Temple and Schur bounds for Fe₃ as a sulfide-bridged triangle

All 3 sites are Fe²⁺ (s = 2). H = Σ J Sᵢ·Sⱼ over 3 bonds (model values, cm⁻¹):
J = 100 on 2–3
J = 55 on 1–3
J = 50 on 1–2
Bound E(S), the lowest energy of total spin S, and find the ground state's spin.

Bounds are rounded outwards (lower ones down, upper ones up), and the terms of Schur's sum are rounded up. Errors and differences come from the printed numbers.

With S(…) summing spins, H is H₀ = 100 S₂·S₃ + 50 S₁·S(2,3) plus V = 5 S₁·S₃. If S(2,3) has spin a, H₀ has Kambe's levels ε = 25 a(a+1) + 25 S(S+1) − 750. Also 5 S₁·S₃ ≥ −5×2×(2 + 1) = −30.

By Weyl, a sector's nth level is at least its nth ε − 30; ρ is this bound for n = 2. Its first Kambe state has ⟨H⟩ = η ≥ E, where each bond of V adds J × projection factors × the dot product of the groups it joins. V's squared elements w to other states follow from 6j symbols, and only nonzero ones are listed. Temple gives E ≥ η − Σw/(ρ − η) if η < ρ. The Schur complement gives E ≥ L if L < ρ and Σ w/(ε − 30 − L) ≤ η − L.

S = 1, 3 multiplets: a = 1 at ε = −650, 2 at −550, 3 at −400.
  η = −650 + 5×(1/2)×(−3) = −657.5, and ρ = −580.
  To a = 2 at −550: w = 5²×63/20 = 78.75
  Temple: E ≥ −657.5 − 78.75/77.5 ≥ −658.517.
  Schur: L = −658.504 works, as 78.75/78.504 ≤ 1.003134 ≤ 1.004.

S = 0, 1 multiplet: a = 2 at ε = −600.
  η = −600 + 5×(1/2)×(−6) = −615, which is E.

S = 2, 5 multiplets: a = 0 at ε = −600, 1 at −550, 2 at −450, 3 at −300, …
  η = −600 + 0 = −600, and ρ = −580.
  To a = 1 at −550: w = 5²×12 = 300
  Temple: E ≥ −600 − 300/20 ≥ −615.000.
  Schur: L = −610.001 works, as 300/30.001 ≤ 9.9997 ≤ 10.001.

Diagonalization certifies −658.32327 ≤ E(1) ≤ −658.32326. Errors from that upper end, relative to η − E ≈ −657.5 + 658.32326 = 0.82326, with Schur and Ritz keeping the lowest Kambe states exactly:
  Weyl: ≥ −680 (2633%)
  Temple: ≥ −658.517 (24%)
  1 state: ≥ −658.504 (22%), ≤ −657.5 (100%)
  2 states: ≥ −658.32334 (<0.01%), ≤ −658.3218 (0.18%)
With the true second level, about −561.9575, in place of ρ, Temple's formula would give −657.5 − 78.75/95.5425 ≈ −658.32424, an error of 0.12%.

For other spins Weyl gives E(3) ≥ −430 from a = 1, E(4) ≥ −130 from a = 2, E(5) ≥ 270 from a = 3, and no less for the rest. So S = 1 is lowest, by between −615 + 658.32326 = 43.32326 and −615 + 658.32327 = 43.32327 cm⁻¹.